A particle in a floor plan of eight rectangles

· · A B
· C D ·
E F · ·
G H · ·

The columns are 1, 1, 1 and 3 wide, and the rows, from the top, 1, 2, 2 and 1 high. Bound the lowest eigenvalue λ of the continuum −∇² in the lettered region, with ψ = 0 on its walls. Where is the coarse lower bound's slack?

Bounds are rounded outwards (lower ones down, upper ones up). Gaps come from the printed bounds.

Enlarging the region lowers λ, so the enclosing 6×6 box gives λ ≥ π²(1/36 + 1/36) ≥ 0.5483. Rounding it into a disc of the same area 14 also lowers it (Faber–Krahn), so λ ≥ 2.4048²π/14 ≥ 1.297. Along a wall-to-wall chord of length ℓ, the kinetic energy is at least π²/ℓ² per unit probability. Summed over the axis-parallel chords through a point, 1/ℓ² is 1/16 + 1/9 = 25/144 in A; 1/25 + 1/4 = 29/100 in C, F and H; 1/9 + 1/4 = 13/36 in D, E and G; 1/16 + 1 = 17/16 in B. So λ ≥ 25π²/144 ≥ 1.713.

The inscribed 2×3 rectangle EFGH gives λ ≤ 13π²/36 ≤ 3.565. A better trial state mixes the normalized ground states of two rectangles, each extended by zero: u₁ on EFGH (2×3, level 3.565) and u₂ on CFH (1×5, level 10.27). Where they overlap, (∫uᵢuⱼ, ∫∇uᵢ·∇uⱼ) is (0.439, 1.26) for u₁u₂. These are rounded to the safe side, and ψ = 25u₁ + u₂ has ∫ψ² ≥ 647.95 and ∫|∇ψ|² ≤ 2301.395, so λ ≤ 3.552.

Hersch's method gives each shared edge its own number p, and adds p∫ψ² over that edge to the energy on one side and −p∫ψ² on the other, which changes nothing in total. Each rectangle then separates into intervals with these Robin coefficients at their ends (∞ at walls), and λ is at least the lowest rectangle's level. The table gives each interval's two coefficients and its ground state, with rounded constants and coordinates measured within the rectangle, and adds up the exact levels, each rounded down.

rectangle | x ends: ground state | y ends: ground state | level ≥
A | (∞, 2.57): sin(2.39x) | (−1.71, ∞): sinh(1.57(1−y)) | 5.72 − 2.46 = 3.26
B | (−2.57, ∞): sinh(2.57(3−x)) | (∞, ∞): sin(πy) | −6.61 + 9.86 = 3.25
C | (∞, 0.36): sin(1.77x) | (−0.4, ∞): sin(0.380(2−y)) | 3.13 + 0.14 = 3.27
D | (−0.36, ∞): sin(1.30(1−x)) | (∞, 1.71): sin(1.25y) | 1.69 + 1.57 = 3.26
E | (∞, −0.21): sin(1.42x) | (0.85, ∞): sin(1.11(2−y)) | 2.02 + 1.23 = 3.25
F | (0.21, ∞): sin(1.69(1−x)) | (0.55, 0.4): cos(0.637y − 0.71) | 2.87 + 0.40 = 3.27
G | (∞, 0.2): sin(1.69x) | (∞, −0.85): sin(0.661y) | 2.85 + 0.43 = 3.28
H | (−0.2, ∞): sin(1.43(1−x)) | (∞, −0.55): sin(1.11y) | 2.05 + 1.23 = 3.28

Hence λ ≥ 3.25, set by B and E. Subdividing tightens this. Each row below uses the optimal p on its grid for the lower bound, and Rayleigh–Ritz with piecewise biquadratic functions for the upper one. Graded parts grow as 1:3:5:… from both ends.

parts per side | numbers p | functions | lower | upper | gap/upper | time
1 | 8 | 17 | 3.27 | 3.54 | 7.6% | 6 ms
2 equal | 48 | 97 | 3.410 | 3.498 | 2.5% | 10 ms
4 equal | 224 | 449 | 3.456 | 3.491 | 1.0% | 20 ms
8 equal | 960 | 1921 | 3.473 | 3.488 | 0.43% | 80 ms
8 graded | 960 | 1921 | 3.4802 | 3.4865 | 0.18% | 90 ms
16 graded | 3968 | 7937 | 3.4844 | 3.4863 | 0.054% | 0.4 s

The certificate's 3.25 closes 87% of the gap between the chords' 1.713 and the upper bound 3.4863.

With undivided rectangles, the best p makes all 8 levels equal, and their Lagrange multipliers act as probabilities. On the best trial state the 8 inequalities have a total slack of 3.4863 − 3.27 ≈ 0.22. The shares, uncertified, are:

rectangle | multiplier | trial probability | slack
F | 37.5% | 41.7% | 76.7%
E | 31.7% | 39.4% | 5.5%
H | 4.9% | 8.8% | 0.8%
G | 5.8% | 8.7% | 1.8%
C | 11.1% | 1.0% | 13.1%
D | 8.3% | 0.4% | 2.0%
A | 0.6% | <0.1% | 0.1%
B | 0.1% | <0.1% | <0.1%